Beyond T2 with three-electron density matrices: silicon tetrafluoride (SiF₄) with Si–F at 3.1 Å, (8e, 8o)

The model geometry is Td, with these bond lengths in Å: each Si–F 1.57. From there Si–F1, Si–F2, Si–F3 and Si–F4 are set to 3.1 Å, the pieces moving rigidly. H is the Coulomb Hamiltonian of 8 electrons in the 8 natural orbitals of a ¹A₁ CASSCF/6-31G solution, with 21 inner orbitals (9 a₁, 2 a₂, 5 b₁, 5 b₂) kept full. This finite model is defined by its integrals in double precision, and its lower bounds say nothing about the continuum.

Orbitals (C2v labels; main atomic weights):
1 (a₁): Si 3s
2 (b₁): σ(Si–F1, Si–F2); F1/F2 2p 79%, Si 3p 21%
3 (b₂): σ(Si–F3, Si–F4); F3/F4 2p 79%, Si 3p 21%
4 (a₁): σ(Si–F); F 2p 79%, Si 3p 21%
5 (a₁): σ*(Si–F); F 2p 98%
6 (b₁): σ*(Si–F1, Si–F2); Si 3p 78%, F1/F2 2p 21%
7 (b₂): σ*(Si–F3, Si–F4); Si 3p 78%, F3/F4 2p 21%
8 (a₁): σ*(Si–F); Si 3p 78%, F 2p 21%

The determinant Φ with occupations |22220000⟩ lies at −685.7201 hartree. E is H's lowest singlet eigenvalue, in millihartree (mEh) from there, and −E will be called the correlation energy. How much of the gap that the two-electron conditions leave do the four three-electron conditions close, and which of them matter?

Energy bounds are rounded outwards (lower ones down, upper ones up). The gaps and percentages that follow come from the printed numbers, except the last sentence's shares, which are rounded to add up to 100%.

⟨H⟩ is linear in the one- and two-electron density matrices (the moments), so its minimum under conditions that every state obeys is a lower bound, here certified in interval arithmetic. The minimizing moments are called the optimum. With annihilators a, occupations n = a†a and their total N, ⟨B†B⟩ ≥ 0 for any linear combination B of monomials aa (D), a†a† (Q) or a†a (G). For aaa (T1) or a†aa (T2), the three-electron terms cancel in ⟨B†B + BB†⟩ ≥ 0. The moments are spin-invariant, and obey the sum rules ⟨X(N − 8)⟩ = ⟨XS_z⟩ = 0 for X = 1 or a†a.

Full CI (492 ¹A₁ functions) gives a state Ψ with the leading weights |22220000⟩ 0.215, |22111010⟩ 0.073, |21211100⟩ 0.073, |20221001⟩ 0.036, |22021001⟩ 0.036, |22202000⟩ 0.033. With such a weight, Φ may lie well above the Hartree–Fock determinant, which would make relative gaps look smaller. Another singlet lies only about 12 mEh higher, so an optimum may resemble a mixture of states more than Ψ. Ψ proves E ≤ −581.271 and is numerically exact, so a lower bound's gap to that is its own slack. With two-electron moments alone:
conditions | E ≥ | gap | gap over −E | seconds
DQG | −604.9 | 23.629 | 4.1% | 0.1
DQG+T1 | −594.05 | 12.779 | 2.2% | 0.3
DQG+T1+T2 | −584.88 | 3.609 | 0.62% | 1.7

T1 and T2 each ask only that a sum of two squares be positive. With three-electron moments as further unknowns, each square can be held positive alone: ⟨B†B⟩ ≥ 0 for B of type aaa (D3) and a†a†a† (Q3), which add up to T1, and a†aa (E3) and a†a†a (F3), which add up to T2. The sum rules, now also with X = a†a†aa, tie the 56 electron triples to the 28 pairs. The unknowns grow from 352 to 4,488, and the new conditions are matrices of these sizes, by spatial symmetry.
operators | a₁ | a₂ | b₁ | b₂
D3, Q3, spin 1/2 | 52 | 32 | 42 | 42
D3, Q3, spin 3/2 | 12 | 16 | 14 | 14
E3, F3, spin 1/2 | 160 | 96 | 128 | 128
E3, F3, spin 3/2 | 64 | 48 | 56 | 56

Each line below adds some of them to DQG+T1+T2. An eigenvalue is the least value of a condition's mean square over B with coefficients of norm 1, and the last column has those below −10⁻⁵ of the conditions left out, at the optimum found. That optimum is uncertified. Its three-electron moments do not enter ⟨H⟩ and need not be unique, so one violated inequality can sometimes be mended at no cost, even where the whole condition cannot.
added | E ≥ | gap over −E | share of the DQG+T1+T2 gap closed | seconds | eigenvalues
D3 and Q3 | −584.40 | 0.54% | 13% | 37 | E3 −0.051, F3 −0.050
E3 | −582.409 | 0.20% | 68% | 51 | D3 −0.00087, Q3 −0.0044, F3 −0.013
F3 | −583.99 | 0.47% | 25% | 63 | D3 −0.021, Q3 −0.00027, E3 −0.037
E3 and F3 | −581.836 | 0.097% | 84% | 69 | D3 −0.00081, Q3 −0.00026
all four | −581.764 | 0.085% | 86% | 72 | –

With D3 and Q3, the optimum violates E3, for example on orbitals 2 [σ(Si–F1, Si–F2)], 3 [σ(Si–F3, Si–F4)], 5 [σ*(Si–F)], 6 [σ*(Si–F1, Si–F2)], 7 [σ*(Si–F3, Si–F4)] and 8 [σ*(Si–F)]. Take B₁ = a†₆↓a₈↑a₂↑, B₂ = a†₂↓a₈↑a₆↑, B₃ = a†₂↓a₈↑a₂↑ and B₄ = a†₅↓a₇↑a₃↑.
rounded mean of | Ψ | optimum
B₁†B₁ = n₂↑(1−n₆↓)n₈↑ = n₂↑n₈↑ − n₂↑n₆↓n₈↑ | 0.0628 | 0.0716
B₂†B₂ = (1−n₂↓)n₆↑n₈↑ | 0.0255 | 0.0256
B₃†B₃ = n₂↑(1−n₂↓)n₈↑ | 0.0261 | 0.0221
B₄†B₄ = n₃↑(1−n₅↓)n₇↑ | 0.0121 | 0.0109
B₁†B₂ = −n₈↑a†₂↑a†₂↓a₆↓a₆↑ | 0.0212 | 0.0292
B₁†B₃ = −n₂↑n₈↑a†₂↓a₆↓ | −0.0069 | −0.0052
B₁†B₄ = a†₂↑a†₈↑a₆↓a†₅↓a₇↑a₃↑ = −a†₂↑a†₅↓a†₈↑a₇↑a₆↓a₃↑ | 0.0053 | 0.0057
B₂†B₃ = (1−n₂↓)n₈↑a†₆↑a₂↑ | 0.0143 | 0.0145
B₂†B₄ = a†₆↑a†₈↑a₂↓a†₅↓a₇↑a₃↑ = −a†₅↓a†₆↑a†₈↑a₇↑a₃↑a₂↓ | 0.0055 | 0.0084
B₃†B₄ = a†₂↑a†₈↑a₂↓a†₅↓a₇↑a₃↑ = a†₂↑a†₅↓a†₈↑a₇↑a₃↑a₂↓ | −0.0017 | −0.0009
For B = B₁ − 3B₂ + 2B₃ + 2B₄, the last column gives ⟨B†B⟩ = 0.0716 + 9×0.0256 + 4×0.0221 + 4×0.0109 − 6×0.0292 − 4×0.0052 + 4×0.0057 − 12×0.0145 − 12×0.0084 − 8×0.0009 = −0.0212, against 0.0603 in Ψ. T2 lets this pass, because the optimum's ⟨BB†⟩ is about 4.2, which makes up for it. Imposing this 4×4 block alone gains next to nothing.

With F3, the optimum violates E3, for example on orbitals 2 [σ(Si–F1, Si–F2)], 6 [σ*(Si–F1, Si–F2)] and 7 [σ*(Si–F3, Si–F4)]. Take B₁ = a†₇↓a₂↓a₂↑, B₂ = a†₇↓a₆↓a₆↑, B₃ = a†₇↓a₆↑a₂↓ and B₄ = a†₇↓a₆↓a₂↑.
rounded mean of | Ψ | optimum
B₁†B₁ = n₂↑n₂↓(1−n₇↓) = n₂↑n₂↓ − n₂↑n₂↓n₇↓ | 0.4066 | 0.3988
B₂†B₂ = n₆↑n₆↓(1−n₇↓) | 0.0750 | 0.0715
B₃†B₃ = n₂↓n₆↑(1−n₇↓) | 0.0666 | 0.0618
B₄†B₄ = n₂↑n₆↓(1−n₇↓) | 0.0622 | 0.0581
B₁†B₂ = (1−n₇↓)a†₂↑a†₂↓a₆↓a₆↑ | −0.1278 | −0.1318
B₁†B₃ = −n₂↓(1−n₇↓)a†₂↑a₆↑ | 0.0553 | 0.0606
B₁†B₄ = n₂↑(1−n₇↓)a†₂↓a₆↓ | −0.0447 | −0.0452
B₂†B₃ = −n₆↑(1−n₇↓)a†₆↓a₂↓ | −0.0468 | −0.0506
B₂†B₄ = n₆↓(1−n₇↓)a†₆↑a₂↑ | 0.0424 | 0.0463
B₃†B₄ = (1−n₇↓)a†₂↓a†₆↑a₆↓a₂↑ | −0.0215 | −0.0180
For B = B₁ + 6B₂ + 3B₃ − 3B₄, the last column gives ⟨B†B⟩ = 0.3988 + 36×0.0715 + 9×0.0618 + 9×0.0581 − 12×0.1318 + 6×0.0606 + 6×0.0452 − 36×0.0506 − 36×0.0463 + 18×0.0180 = −0.0593, against 0.5080 in Ψ. T2 lets this pass, because the optimum's ⟨BB†⟩ is about 6.5, which makes up for it. Imposing this 4×4 block alone gains next to nothing.

The optima can be compared with Ψ. In this selection, n with no arrow counts both spins, and S is an orbital's spin.
rounded mean of | Ψ | all four | DQG+T1+T2 | DQG
n₁ | 1.963 | 1.960 | 1.955 | 1.871
n₂, n₃, n₄ | 1.276 | 1.276 | 1.274 | 1.326
n₅ | 0.910 | 0.909 | 0.911 | 0.878
n₆, n₇, n₈ | 0.433 | 0.434 | 0.437 | 0.424
a†₆↑a†₆↓a₂↓a₂↑ | −0.155 | −0.156 | −0.158 | −0.196
a†₅↑a†₅↓a₂↓a₂↑ | −0.121 | −0.121 | −0.115 | −0.126
a†₈↑a†₈↓a₄↓a₄↑ | −0.078 | −0.081 | −0.089 | −0.110
S₅·S₆ | −0.094 | −0.095 | −0.099 | −0.102
S₂·S₄ | −0.085 | −0.085 | −0.087 | −0.135

So −581.764 ≤ E ≤ −581.271. The three-electron conditions divide the gap by about 3.609/0.493 = 7.3, for 42 times the run time. What is left is the sum of the certificate's squares in Ψ. In the one found, before rounding, E3 holds 66%, F3 holds 29%, Q3 holds 3% and the others 2%.